Euler–Rayleigh sums for a confined well in three dimensions

(a) A particle in three dimensions is kept in r < 1, with ψ = 0 at r = 1. It has H = p² − λv, with ħ = 1 and v = r². Enclose the coupling λ₁ above which it has a negative level with angular momentum ℓ = 2. Also bound the next such coupling λ₂ with the same symmetry.
(b) As in (a), with v = r³.
(c) As in (a), with v = r⁴.

Bounds are rounded outwards (lower ones down, upper ones up). Gaps and percentages come from the rounded numbers as printed.

(a) Writing ψ = r²Yf(r), with Y a spherical harmonic, makes f a radial function in 7 dimensions, with ∇²f = f″ + 6f′/r and weight r⁶. The wall sets f(1) = 0. The regular solution of −∇²f = λvf is Σ(−λ)ᵏfₖ, with f₀ = 1, and each rⁿ in vfₖ puts rⁿ⁺²/((n + 2)(n + 7)) into fₖ₊₁. With cₖ = fₖ(1), Σ(−λ)ᵏcₖ is entire of order ½ and equals Π(1 − λ/λⱼ). Newton's identities give sₖ = Σλⱼ⁻ᵏ, and sₖ^(−1/k) < λ₁ < sₖ₋₁/sₖ.

Order 1:
  f₁ = r⁴/36
  c₁ = 1/36
  s₁ = c₁ = 1/36
so λ₁ ≥ 36.

Order 2:
  f₂ = r⁸/3744
  c₂ = 1/3744
  s₂ = c₁s₁ − 2c₂ = 1/1296 − 1/1872 = 1/4212
so λ₁ ≥ 64.8 and λ₁ ≤ 117.

Order 3:
  f₃ = r¹²/763776
  c₃ = 1/763776
  s₃ = c₁s₂ − c₂s₁ + 3c₃ = 1/151632 − 1/134784 + 1/254592 = 1/322218
so λ₁ ≥ 68.55 and λ₁ ≤ 76.5.

Order 4:
  f₄ = r¹⁶/256628736
  c₄ = 1/256628736
  s₄ = c₁s₃ − c₂s₂ + c₃s₁ − 4c₄ = 1/11599848 − 1/15769728 + 1/27495936 − 1/64157184 = 23/527793084
so λ₁ ≥ 69.21 and λ₁ ≤ 71.22.

So 69.21 ≤ λ₁ ≤ 71.22, a gap of 2.9% of λ₁ itself. Numerically (uncertified) λ₁ ≈ 69.403. On the same scale the lower bounds 36.00, 64.80, 68.55 and 69.21 miss it by 48%, 6.6%, 1.2% and 0.28%, and the upper bounds 117.00, 76.50 and 71.22 by 69%, 10% and 2.6%.

Removing the first term from s₂, which works best, gives λ₂ ≥ (1/4212 − 1/71.22²)^(−1/2) ≥ 157.5, against about 217.4 (uncertified).

(b) Order 1:
  f₁ = r⁵/50
  c₁ = 1/50
  s₁ = c₁ = 1/50
so λ₁ ≥ 50.

Order 2:
  f₂ = r¹⁰/7500
  c₂ = 1/7500
  s₂ = c₁s₁ − 2c₂ = 1/2500 − 1/3750 = 1/7500
so λ₁ ≥ 86.6 and λ₁ ≤ 150.

Order 3:
  f₃ = r¹⁵/2250000
  c₃ = 1/2250000
  s₃ = c₁s₂ − c₂s₁ + 3c₃ = 1/375000 − 1/375000 + 1/750000 = 1/750000
so λ₁ ≥ 90.85 and λ₁ ≤ 100.

Order 4:
  f₄ = r²⁰/1125000000
  c₄ = 1/1125000000
  s₄ = c₁s₃ − c₂s₂ + c₃s₁ − 4c₄ = 1/37500000 − 1/56250000 + 1/112500000 − 1/281250000 = 1/70312500
so λ₁ ≥ 91.57 and λ₁ ≤ 93.75.

So 91.57 ≤ λ₁ ≤ 93.75, a gap of 2.4% of λ₁ itself. Numerically (uncertified) λ₁ ≈ 91.762. On the same scale the lower bounds 50.00, 86.60, 90.85 and 91.57 miss it by 46%, 5.6%, 0.99% and 0.21%, and the upper bounds 150.00, 100.00 and 93.75 by 63%, 9.0% and 2.2%.

Removing the first term from s₂, which works best, gives λ₂ ≥ (1/7500 − 1/93.75²)^(−1/2) ≥ 226.1, against about 307.6 (uncertified).

(c) Order 1:
  f₁ = r⁶/66
  c₁ = 1/66
  s₁ = c₁ = 1/66
so λ₁ ≥ 66.

Order 2:
  f₂ = r¹²/13464
  c₂ = 1/13464
  s₂ = c₁s₁ − 2c₂ = 1/4356 − 1/6732 = 1/12342
so λ₁ ≥ 111 and λ₁ ≤ 187.

Order 3:
  f₃ = r¹⁸/5574096
  c₃ = 1/5574096
  s₃ = c₁s₂ − c₂s₁ + 3c₃ = 1/814572 − 1/888624 + 1/1858032 = 1/1561263
so λ₁ ≥ 116 and λ₁ ≤ 126.5.

So 116.0 ≤ λ₁ ≤ 126.5, a gap of 9.0% of λ₁ itself. Numerically (uncertified) λ₁ ≈ 116.99. On the same scale the lower bounds 66.0, 111.0 and 116.0 miss it by 44%, 5.1% and 0.85%, and the upper bounds 187.0 and 126.5 by 60% and 8.1%.

Removing the first term from s₂, which works best, gives λ₂ ≥ (1/12342 − 1/126.5²)^(−1/2) ≥ 232.2, against about 413.0 (uncertified).